Raising a lower bound with many small moment matrices: 7 electrons in 6 orbitals of CH₃NH···F···SiH₃ with F 1.51 Å from N and 2.37 Å from Si

The reacting complex CH₃NH···F···SiH₃, with F 1.51 Å from N and 2.37 Å from Si, in a straight line. Bond lengths in Å: Si–H10 1.46. We keep 7 electrons in 6 localized ROHF/6-31G orbitals of the doublet, and freeze the other 36. Filled in the mean field: 1 = s(F), 2 = σ(F–N), 3 = σ(Si–H10). Half filled: 4 = sp(Si). Empty: 5 = σ*(F–N), 6 = σ*(Si–H10).

Let a_p and b_p remove an up and a down electron from orbital p, and E_pq = a_p†a_q + b_p†b_q. Then H = Σ h_pq E_pq + ½ Σ (pq|rs) (E_pq E_rs − δ_qr E_ps) is defined by these rounded integrals, with h_pq = h_qp and (pq|rs) = (qp|rs) = (rs|pq). Any others are set to zero. That can drop small repulsion integrals, apart from their mean field, which we add to h. With that and the rounding, this H is only a model of the active space. Energies are in millihartree.
h11 = −4292, h22 = −3387, h33 = −2104, h44 = −1930, h55 = −2324, h66 = −1469, h12 = −294, h13 = −19, h14 = 147, h15 = 28, h23 = 9, h24 = 39, h25 = −627, h34 = −97, h35 = −19, h36 = −23, h45 = 29, h46 = −63, h56 = −19
(11|11) = 935, (11|22) = 669, (11|33) = 192, (11|44) = 301, (11|55) = 540, (11|66) = 204, (22|22) = 737, (22|33) = 161, (22|44) = 249, (22|55) = 639, (22|66) = 171, (33|33) = 562, (33|44) = 307, (33|55) = 151, (33|66) = 487, (44|44) = 381, (44|55) = 229, (44|66) = 316, (55|55) = 665, (55|66) = 158, (66|66) = 466
(12|12) = 83, (14|14) = 14, (15|15) = 56, (24|24) = 15, (25|25) = 202, (34|34) = 25, (36|36) = 119, (45|45) = 29, (46|46) = 28
(11|12) = −36, (11|14) = −78, (11|15) = −59, (11|25) = 243, (11|34) = 27, (11|35) = 6, (11|36) = 21, (11|45) = −6, (22|12) = 73, (22|14) = −53, (22|15) = 41, (22|24) = 33, (22|25) = 126, (22|34) = 19, (22|36) = 15, (22|45) = −59, (33|12) = −13, (33|14) = 11, (33|15) = −8, (33|24) = −22, (33|25) = 19, (33|34) = −21, (33|36) = −85, (33|45) = 37, (33|46) = 45, (33|56) = 9, (44|12) = −24, (44|14) = 13, (44|15) = −17, (44|24) = −29, (44|25) = 33, (44|34) = 26, (44|35) = 7, (44|36) = 40, (44|45) = 37, (55|12) = 44, (55|14) = −43, (55|15) = 35, (55|24) = 49, (55|34) = 16, (55|36) = 13, (55|45) = −82, (66|12) = −14, (66|14) = 12, (66|15) = −9, (66|24) = −23, (66|25) = 22, (66|34) = −18, (66|36) = −71, (66|45) = 38, (66|46) = 28, (66|56) = 6
(12|15) = 66, (12|25) = 15, (12|45) = −17, (14|24) = −6, (14|25) = −25, (14|45) = 6, (15|25) = −8, (15|45) = −16, (24|25) = −26, (24|45) = −18, (25|45) = 34, (34|36) = 27, (34|46) = 10, (36|45) = 7, (36|46) = −20, (46|56) = 6

E₀ is the lowest energy of this finite-basis H for 7 electrons with total spin 1/2. ⟨H⟩ is linear in the moments γ_pq = ⟨E_pq⟩ and Γ(pq|rs) = ⟨E_pq E_rs⟩ − δ_qr γ_ps, the spin-free one- and two-electron reduced density matrices (RDMs). As H is real, we can take the state to be real, with γ_pq = γ_qp and Γ(pq|rs) = Γ(rs|pq) = Γ(qp|sr). Minimizing ⟨H⟩ over all values of the moments that meet a chosen set of necessary conditions is a semidefinite program, and gives a lower bound (the variational 2-RDM method, or bootstrap).

Our operators are the excitations E_pq, the triplet excitations M_pq = √6 b_p†a_q, the singlet pairs S_pq = b_q a_p + b_p a_q, the triplet pairs T_pq = √6 a_q a_p, the hole pairs S† and T†, and c_p = √2 a_p and c†. The square roots only clear fractions. Averaging a state over all directions of its spin leaves γ and Γ unchanged, so we always do so, for trial states too. Then γ and Γ determine the averages of our operators' products. Normal ordering gives
⟨M_pq†M_rs⟩ = 3δ_pr γ_qs − Γ(qp|rs) − 2Γ(qs|rp)
⟨S_pq†S_rs⟩ = Γ(pr|qs) + Γ(ps|qr)
For holes, add 2δ_pq w_rs + 2δ_rs w_pq − δ_ps w_rq − δ_rq w_ps to each Γ(pq|rs), where w = δ − γ.

The N-representability conditions that we impose are:
- Sum rules, two for the number of electrons and one for the total spin: Σ γ_pp = 7, Σ_r Γ(pq|rr) = 6γ_pq and Σ Γ(pq|qp) = −12.
- Box bounds: 0 ≤ γ_pp ≤ 2, 0 ≤ Γ(pp|qq) ≤ 4, and any other γ is within ±1 and Γ within ±2.
- ⟨A†A⟩ ≥ 0 for each single operator A above.
- The square O†O has ⟨O†O⟩ ≥ 0 for every real combination O of the operators in a chosen basis, so that their moment matrix ⟨A†B⟩ is positive semidefinite. It has a block for each type of operator, and the constant 1 counts as type E. Complete blocks give the P (S, T), Q (S†, T†) and G (E, M) conditions.

This H is small enough to diagonalize, so we do that first. To make a trial state, we take the main kets of the exact lowest state, and optimize and round their amplitudes. This trial state, which we don't normalize, gives an upper bound. In its kets, pq creates the singlet pair a_p†b_q† + a_q†b_p†, pp creates a_p†b_p†, and a lone p creates a_p†.
ψ = 200|11 22 33 4⟩ − 29|11 33 55 4⟩ − 19|11 22 66 4⟩ + 8|11 24 33 5⟩ + 8|11 33 55 2⟩ + 6|11 22 44 6⟩ − 5|12 33 55 4⟩ − 4|11 22 66 3⟩ − 4|11 33 44 5⟩ − 4|22 33 55 4⟩ − 3|11 22 34 6⟩ + 3|11 55 66 4⟩ − 3|14 22 33 5⟩ − 3|22 33 55 1⟩ − 2|25 33 44 1⟩
Its energy is U ≈ −13726.958, and its correlation energy, counted from its first ket, is 47. The orbitals hold 2.00, 1.95, 1.98, 1.00, 0.05 and 0.02 electrons. By the gap we mean U minus the lower bound, and by a gain or loss a rise or fall of the lower bound. We also solve with complete blocks beforehand, and use that bound and E₀ to judge our progress and decide when to stop.

We start with these operators in the basis:
Complete blocks: E, T†
The bound is then −13784.4.

Small matrices are cheaper than large ones, so instead of enlarging that basis we now choose small sets of operators of one type, and require each set's own moment matrix to be positive semidefinite. Sets may overlap. A step can start a new set, extend one, or merge two, and its cost is the number of new entries below the diagonal. At each step we look for moves that would rule out the current minimizer, and shortlist them by cheap estimates that use ψ. We try each candidate by solving again, and keep the one that gains most for its cost. Those that we show or work through are picked afterwards: the best of each sort of move, and a random sample of the others. Choices are made before rounding, and ties or very near ties are broken arbitrarily. Gains, losses and computed bounds follow from the rounded gaps, so a very small gain or loss shows as zero. Moments, matrix entries, weights and other diagnostics are each rounded from unrounded values, so they can disagree in the last digits, or show as zero when small. Numbers are computed in floating point unless they are called proved. Proved bounds are rounded outwards, and the windows between them come from the printed numbers, as do percentages. By the minimizer we mean the optimal moments, taken near their analytic centre if they aren't unique.

Steps 1 to 4, showing only what we keep:
step | gap | choice | cost | gain
1 | 57.4 | start {M25, M52} | 1 | 17.8
2 | 39.6 | start {M36, M63} | 1 | 9.4
3 | 30.2 | start {S44, S55} | 1 | 2.4
4 | 27.81 | start {S11†, S55†} | 1 | 2.35

The dual solution is a certificate: it writes ⟨H⟩ as the bound plus nonnegative terms, such as weighted squares. A term's slack is its value in ψ, so the slacks add up to the gap and show where the bound, or ψ, falls short. In a tight certificate, an operator's square can therefore have a large weight only if the operator nearly annihilates ψ. A certificate's split into squares isn't unique, so squares that we quote in different places can come from different splits.

Step 5. The gap is 25.46. We try 18 candidates, and show 6.
Slack in each block or other part of the certificate, leaving out any that rounds to zero: single operators 0.4, E 21.6, M 1.8, S 0.3, S† 0.4, T† 1.0.
Terms with most slack, taking at most one from each block: the square of E25 − 0.62 E55 − 0.46 E15 + 1.36 + … with weight 200 has 6; the square of M25 − 0.17 M52 with weight 64 has 1.2.
The off-diagonal moments that lower the minimizer's energy most, relative to ψ, are γ25 = −0.021 (−0.033 in ψ; coefficient −1254 in ⟨H⟩, counting every term with this moment), Γ(25|25) = −0.33 (−0.28 in ψ; coefficient 202 in ⟨H⟩), γ12 = 0.021 (0.009 in ψ; coefficient −588 in ⟨H⟩) and Γ(33|45) = −0.09 (−0.01 in ψ; coefficient 74 in ⟨H⟩).
The minimizer has Γ(46|46) = −0.20 (0.00 in ψ; coefficient 28 in ⟨H⟩), Γ(44|44) = 0.01 and Γ(66|66) = 0.03. For O = S44 + S66,
⟨O†O⟩ = 2Γ(44|44) + 2Γ(66|66) + 4Γ(46|46) = 0.02 + 0.06 − 0.80 = −0.72, against 0.043 in ψ.
candidate | a violated O | ⟨O†O⟩ | in ψ | cost | gain
add S66 to {S44, S55} | S44 + S66 | −0.72 | 0.043 | 2 | 2.13
add S25† to {S11†, S55†} | S11† + 0.9 S25† | −0.064 | 0.0006 | 2 | 1.13
start {S33, S44, S66} | S44 + S66 + 0.2 S33 | −0.86 | 0.052 | 3 | 2.56
start {S44, S66} | S44 + S66 | −0.72 | 0.043 | 1 | 1.80
start {S12†, S44†} | S12† − S44† | −0.22 | 0.011 | 1 | 0.59
start {S25†, S44†} | S44† + 0.8 S25† | −0.077 | 0.012 | 1 | 0.70
We start {S44, S66}.

Step 6. The gap is 23.66. We try 19 candidates, and show 5.
The minimizer has Γ(24|24) = −0.12 (0.00 in ψ; coefficient 15 in ⟨H⟩), γ22 = 1.93, γ44 = 1.01, Γ(22|22) = 1.91 and Γ(44|44) = 0.02. For O = S44† + 0.8 S22†,
⟨O†O⟩ = [4 − 4γ44 + 2Γ(44|44)] + 0.64[4 − 4γ22 + 2Γ(22|22)] + 3.2Γ(24|24) = 0.00 + 0.06 − 0.38 = −0.32, against 0.062 in ψ.
candidate | a violated O | ⟨O†O⟩ | in ψ | cost | gain
add M44 to {M25, M52} | M25 − 0.17 M52 + 0.1 M44 | −0.027 | 0.026 | 2 | 1.27
start {M15, M25} | M15 + 0.3 M25 | −0.014 | 0.0038 | 1 | 0.68
start {S11†, S24†, S25†} | S11† + S25† + 0.4 S24† | −0.10 | 0.007 | 3 | 1.13
start {S22†, S44†} | S44† + 0.8 S22† | −0.32 | 0.062 | 1 | 0.64
start {S33†, S44†} | S44† + 0.9 S33† | −0.55 | 0.040 | 1 | 1.44
We start {S33†, S44†}.

Step 7. The gap is 22.22. We try 20 candidates, and show 8.
The minimizer has Γ(24|24) = −0.12 (0.00 in ψ; coefficient 15 in ⟨H⟩), γ22 = 1.93, γ44 = 1.01, Γ(22|22) = 1.91 and Γ(44|44) = 0.02. For O = S44† + 0.9 S22†,
⟨O†O⟩ = [4 − 4γ44 + 2Γ(44|44)] + 0.81[4 − 4γ22 + 2Γ(22|22)] + 3.6Γ(24|24) = 0.00 + 0.08 − 0.43 = −0.35, against 0.076 in ψ.
candidate | a violated O | ⟨O†O⟩ | in ψ | cost | gain
add M44 to {M25, M52} | M25 − 0.17 M52 + 0.1 M44 | −0.029 | 0.026 | 2 | 1.26
add S25† to {S11†, S55†} | S11† + 0.9 S25† | −0.064 | 0.0006 | 2 | 1.17
add S22† to {S33†, S44†} | S44† + 0.9 S22† | −0.35 | 0.076 | 2 | 0.63
start {M11, M15} | M15 + 0.7 M11 | −0.036 | 0.0093 | 1 | 0.53
start {M15, M55} | M15 − M55 | −0.15 | 0.012 | 1 | 1.37
start {S11†, S25†} | S11† + 0.9 S25† | −0.064 | 0.0006 | 1 | 0.81
start {S12†, S22†} | S12† + 0.3 S22† | −0.0067 | 0.0019 | 1 | 0.59
start {S12†, S25†} | S12† − 0.7 S25† | −0.027 | 0.0009 | 1 | 0.77
We start {M15, M55}.

Step 8. The gap is 20.85. We try 18 candidates, and show 7.
candidate | a violated O | ⟨O†O⟩ | in ψ | cost | gain
add M44 to {M25, M52} | M25 − 0.16 M52 + 0.1 M44 | −0.033 | 0.023 | 2 | 1.33
add S22 to {S44, S55} | S44 + S55 + 0.2 S22 | −0.18 | 0.031 | 2 | 0.81
add S22† to {S11†, S55†} | S22† + 0.7 S11† + 0.2 S55† | −0.058 | 0.0083 | 2 | 0.61
add S12† to {S33†, S44†} | S12† − 0.8 S44† | −0.14 | 0.008 | 2 | 0.53
add S22† to {S33†, S44†} | S44† + 0.9 S22† | −0.39 | 0.076 | 2 | 0.66
start {S12†, S22†} | S12† + 0.3 S22† | −0.0046 | 0.0019 | 1 | 0.28
start {S25†, S44†} | S25† + 0.8 S44† | −0.082 | 0.0093 | 1 | 0.56
We add M44 to {M25, M52}.

Step 9. The gap is 19.52. We try 19 candidates, and show 5.
The minimizer has Γ(24|24) = −0.17 (0.00 in ψ; coefficient 15 in ⟨H⟩), γ22 = 1.93, γ44 = 0.99, Γ(22|22) = 1.92 and Γ(44|44) = 0.01. For O = S22† + S44†,
⟨O†O⟩ = [4 − 4γ22 + 2Γ(22|22)] + [4 − 4γ44 + 2Γ(44|44)] + 4Γ(24|24) = 0.12 + 0.06 − 0.68 = −0.50, against 0.092 in ψ.
candidate | a violated O | ⟨O†O⟩ | in ψ | cost | gain
add S22 to {S44, S55} | S44 + 0.9 S55 + 0.2 S22 | −0.19 | 0.036 | 2 | 0.91
add S22† to {S33†, S44†} | S22† + S44† | −0.50 | 0.092 | 2 | 0.84
start {S22, S45, S55} | S55 − 0.9 S45 + 0.2 S22 | −0.15 | 0.047 | 3 | 0.92
start {S22†, S44†} | S22† + S44† | −0.50 | 0.092 | 1 | 0.60
start {S25†, S44†} | S25† + 0.7 S44† | −0.071 | 0.0078 | 1 | 0.49
We start {S22†, S44†}.

Step 10. The gap is 18.92. We try 20 candidates, and show 6.
The minimizer has Γ(24|54) = −0.041 (0.00 in ψ; coefficient −36 in ⟨H⟩), Γ(22|55) = 0.05, Γ(25|52) = −0.02 and Γ(44|44) = 0.021. For O = S25 + S44,
⟨O†O⟩ = [Γ(22|55) + Γ(25|52)] + 2Γ(44|44) + 4Γ(24|54) = 0.030 + 0.042 − 0.164 = −0.092, against 0.014 in ψ.
candidate | a violated O | ⟨O†O⟩ | in ψ | cost | gain
merge {S11†, S55†} and {S22†, S44†} | S11† + 0.9 S44† + 0.4 S22† | −0.15 | 0.031 | 4 | 1.13
add S11† to {S33†, S44†} | S11† + 0.7 S44† | −0.093 | 0.0057 | 2 | 0.29
add S25† to {S22†, S44†} | S25† + 0.8 S44† + 0.7 S22† | −0.18 | 0.035 | 2 | 1.17
start {S25, S44} | S25 + S44 | −0.092 | 0.014 | 1 | 0.29
start {S11†, S25†, S44†} | S11† + 0.9 S44† + 0.8 S25† | −0.26 | 0.009 | 3 | 1.16
start {S11†, S44†} | S11† + 0.7 S44† | −0.093 | 0.0057 | 1 | 0.21
We add S25† to {S22†, S44†}.

Step 11. The gap is 17.75. We try 23 candidates, and show 5.
Slack by part: single operators 0.2, E 13.3, M 2.0, S 0.4, S† 0.8, T† 1.1.
The minimizer has Γ(14|14) = −0.050 (0.00 in ψ; coefficient 14 in ⟨H⟩), γ11 = 1.991, γ44 = 0.996, Γ(11|11) = 1.986 and Γ(44|44) = 0.02. For O = S11† + 0.8 S44†,
⟨O†O⟩ = [4 − 4γ11 + 2Γ(11|11)] + 0.64[4 − 4γ44 + 2Γ(44|44)] + 3.2Γ(14|14) = 0.008 + 0.036 − 0.160 = −0.116, against 0.007 in ψ.
candidate | a violated O | ⟨O†O⟩ | in ψ | cost | gain
add M44 to {M36, M63} | M36 − 0.1 M44 − 0.1 M63 | −0.022 | 0.026 | 2 | 0.83
add S11† to {S33†, S44†} | S11† + 0.8 S44† | −0.12 | 0.007 | 2 | 0.28
add S11† to {S22†, S25†, S44†} | S11† + 0.8 S44† | −0.12 | 0.007 | 3 | 0.89
start {S12†, S22†} | S12† + 0.3 S22† | −0.0053 | 0.0019 | 1 | 0.36
start {S12†, S44†} | S12† − 0.8 S44† | −0.087 | 0.0080 | 1 | 0.17
We add M44 to {M36, M63}.

Step 12. The gap is 16.92. We try 19 candidates, and show 6.
candidate | a violated O | ⟨O†O⟩ | in ψ | cost | gain
add M45 to {M15, M55} | M55 + 0.9 M45 | −0.20 | 0.10 | 2 | 0.64
add M54 to {M25, M44, M52} | M25 − 0.16 M52 + 0.1 M44 − 0.1 M54 | −0.018 | 0.029 | 3 | 1.05
add S22 to {S44, S55} | S55 + 0.9 S44 + 0.2 S22 | −0.071 | 0.030 | 2 | 0.30
start {M34, M45, M55} | M55 + 0.9 M45 + 0.5 M34 | −0.28 | 0.11 | 3 | 0.47
start {M45, M55} | M55 + 0.9 M45 | −0.20 | 0.10 | 1 | 0.38
start {S12†, S44†} | S12† − 0.7 S44† | −0.078 | 0.0067 | 1 | 0.18
We start {M45, M55}.

Step 13. The gap is 16.54. We try 20 candidates, and show 5.
Terms with most slack: the square of E25 − 0.57 E15 − 0.47 E12 + 0.92 + … with weight 181 has 3.7; the square of M25 − 0.16 M52 + 0.07 M44 with weight 92 has 1.3.
The minimizer has Γ(22|55) = 0.043 (0.012 in ψ) and Γ(25|55) = 0.023 (0.006 in ψ; coefficient 0 in ⟨H⟩). For A = M25, B = M55 and C = M52,
⟨A†A⟩ = 3γ55 − 2Γ(22|55) − Γ(25|52) = 0.166
⟨A†B⟩ = −3Γ(25|55) = −0.070, ⟨B†B⟩ = 3γ55 − 3Γ(55|55) = 0.094
⟨A†C⟩ = −3Γ(25|25) = 0.938, ⟨B†C⟩ = 3γ25 − 3Γ(25|55) = −0.11, ⟨C†C⟩ = 3γ22 − 2Γ(22|55) − Γ(25|52) = 5.73
So O = A + 0.5B − 0.15C has ⟨O†O⟩ = −0.016, against 0.017 in ψ.
candidate | a violated O | ⟨O†O⟩ | in ψ | cost | gain
add M54 to {M25, M44, M52} | M25 − 0.16 M52 + 0.1 M44 − 0.1 M54 | −0.019 | 0.029 | 3 | 1.11
add M55 to {M25, M44, M52} | M25 + 0.5 M55 − 0.15 M52 + 0.1 M44 | −0.032 | 0.024 | 3 | 0.93
add S25† to {S11†, S55†} | S11† + 0.9 S25† | −0.036 | 0.0006 | 2 | 0.46
start {S22, S45, S55} | S55 − 0.7 S45 + 0.2 S22 | −0.079 | 0.039 | 3 | 0.66
start {S12†, S22†} | S12† + 0.3 S22† | −0.0055 | 0.0019 | 1 | 0.33
We add M54 to {M25, M44, M52}.

Step 14. The gap is 15.43. We try 20 candidates, and show 5.
candidate | a violated O | ⟨O†O⟩ | in ψ | cost | gain
add M51 to {M15, M55} | M15 − 0.3 M55 − 0.04 M51 | −0.011 | 0.0075 | 2 | 0.44
add S22 to {S44, S55} | S55 + 0.8 S44 + 0.2 S22 | −0.064 | 0.029 | 2 | 0.31
add S11† to {S22†, S25†, S44†} | S11† + 0.7 S44† | −0.10 | 0.006 | 3 | 0.96
start {S11†, S24†, S25†} | S25† + 0.9 S11† + 0.5 S24† | −0.063 | 0.010 | 3 | 0.56
start {S12†, S22†} | S12† + 0.3 S22† | −0.0058 | 0.0019 | 1 | 0.35
We start {S12†, S22†}.

Step 15. The gap is 15.08. We try 23 candidates, and show 7.
candidate | a violated O | ⟨O†O⟩ | in ψ | cost | gain
merge {S22†, S25†, S44†} and {S12†, S22†} | S12† − 0.7 S44† | −0.085 | 0.0067 | 2 | 0.39
add M43 to {M36, M44, M63} | M36 − 0.1 M43 − 0.1 M63 | −0.010 | 0.017 | 3 | 0.73
add S15† to {S11†, S55†} | S11† − 0.9 S15† | −0.011 | 0.0008 | 2 | 0.42
start {M33, M66} | M66 + 0.6 M33 | −0.012 | 0.0048 | 1 | 0.23
start {S44, S56} | S56 + 0.8 S44 | −0.058 | 0.0041 | 1 | 0.02
start {S11†, S15†} | S11† − 0.9 S15† | −0.011 | 0.0008 | 1 | 0.13
start {S12†, S44†} | S12† − 0.7 S44† | −0.085 | 0.0067 | 1 | 0.20
We add M43 to {M36, M44, M63}.

Step 16. The gap is 14.35. We try 21 candidates, and show 6.
The minimizer has Γ(45|46) = −0.027 (0.000 in ψ; coefficient 0 in ⟨H⟩), Γ(44|44) = 0.018, Γ(55|66) = 0.034 and Γ(56|65) = −0.026. For O = S56 + 0.8 S44,
⟨O†O⟩ = [Γ(55|66) + Γ(56|65)] + 1.28Γ(44|44) + 3.2Γ(45|46) = 0.008 + 0.023 − 0.086 = −0.055, against 0.0041 in ψ.
candidate | a violated O | ⟨O†O⟩ | in ψ | cost | gain
merge {S22†, S25†, S44†} and {S12†, S22†} | S12† − 0.7 S44† | −0.084 | 0.0067 | 2 | 0.39
add S45† to {S12†, S22†} | S12† + 0.3 S22† − 0.1 S45† | −0.0077 | 0.0074 | 2 | 0.47
start {M11, M15} | M15 + 0.9 M11 | −0.018 | 0.011 | 1 | 0.14
start {S22, S45, S55} | S55 − 0.8 S45 + 0.2 S22 | −0.087 | 0.043 | 3 | 0.59
start {S44, S56} | S56 + 0.8 S44 | −0.055 | 0.0041 | 1 | 0.02
start {S12†, S44†} | S12† − 0.7 S44† | −0.084 | 0.0067 | 1 | 0.20
We add S45† to {S12†, S22†}.

Steps 17 to 27, showing only what we keep:
step | gap | choice | cost | gain
17 | 13.88 | add S11† to {S22†, S25†, S44†} | 3 | 0.81
18 | 13.07 | merge {S11†, S55†} and {S11†, S22†, S25†, S44†} | 3 | 2.06
19 | 11.01 | merge {M15, M55} and {M45, M55} | 1 | 0.29
20 | 10.72 | merge {S44, S55} and {S44, S66} | 1 | 0.20
21 | 10.52 | add M64 to {M36, M43, M44, M63} | 4 | 0.64
22 | 9.88 | start {S14†, S25†} | 1 | 0.16
23 | 9.72 | start {S12†, S44†} | 1 | 0.18
24 | 9.54 | start {M22, M66} | 1 | 0.16
25 | 9.38 | add S66† to {S33†, S44†} | 2 | 0.29
26 | 9.09 | add M51 to {M25, M44, M52, M54} | 4 | 0.55
27 | 8.54 | start {M22, M33} | 1 | 0.13

We stop here to keep the program small. We end with 11 sets and 46 entries, for which the bound is −13735.37 and the gap is 8.41:
set | loss if removed
M15, M45, M55 | 0.58
M36, M43, M44, M63, M64 | 5.10
M22, M66 | 0.18
M25, M44, M51, M52, M54 | 6.71
M22, M33 | 0.13
S44, S55, S66 | 4.63
S12†, S22†, S45† | 1.06
S11†, S22†, S25†, S44†, S55† | 8.07
S14†, S25† | 0.23
S12†, S44† | 0.25
S33†, S44†, S66† | 2.39
Merging all the sets of each type would take 153 entries and leave a gap of 5.95.

Completing every block, which gives all of P, Q and G, would leave a gap of 2.609. Adding the T1 and T2 conditions as well, ⟨O†O + OO†⟩ ≥ 0 for every cubic O, would leave 0.701.

The sum-of-squares certificate for the conditions that we chose, rounded to rational numbers and verified in exact arithmetic, proves E₀ ≥ −13735.38. These are some of its main squares:
weight | operator | slack
329 | E15 + 0.43 E12 + 0.26 E22 − 0.94 + … | 0.6
291 | E33 + 0.97 E66 + 0.54 E44 − 2.51 + … | 0.4
226 | E36 + 0.29 E44 − 0.2 E25 − 0.24 + … | 0.4
210 | E55 + 0.84 E22 − 0.81 E25 − 2.04 + … | 1.2
113 | M25 − 0.15 M52 + 0.06 M44 − 0.05 M54 + … | 0.4
99 | M36 − 0.1 M63 − 0.04 M43 − 0.04 M44 + … | 0.4
Since E15 puts an electron into the nearly full s(F), it nearly annihilates ψ, and its square averages to only 0.0025 there.
The sum E33 + E66 counts the electrons in σ(Si–H10) and σ*(Si–H10) together, and that number fluctuates much less than its parts: its variance is 0.0013 in ψ, against 0.039 for E33 alone.
Since E36 takes an electron from the nearly empty σ*(Si–H10), it nearly annihilates ψ, and its square averages to only 0.019 there.

With the trial state, we have proved −13735.38 ≤ E₀ ≤ −13726.95, a window of 8.43, or 18% of ψ's correlation energy. Our earlier diagonalization gave E₀ ≈ −13727.61, so the lower bound is off by 7.77 and the upper by 0.66.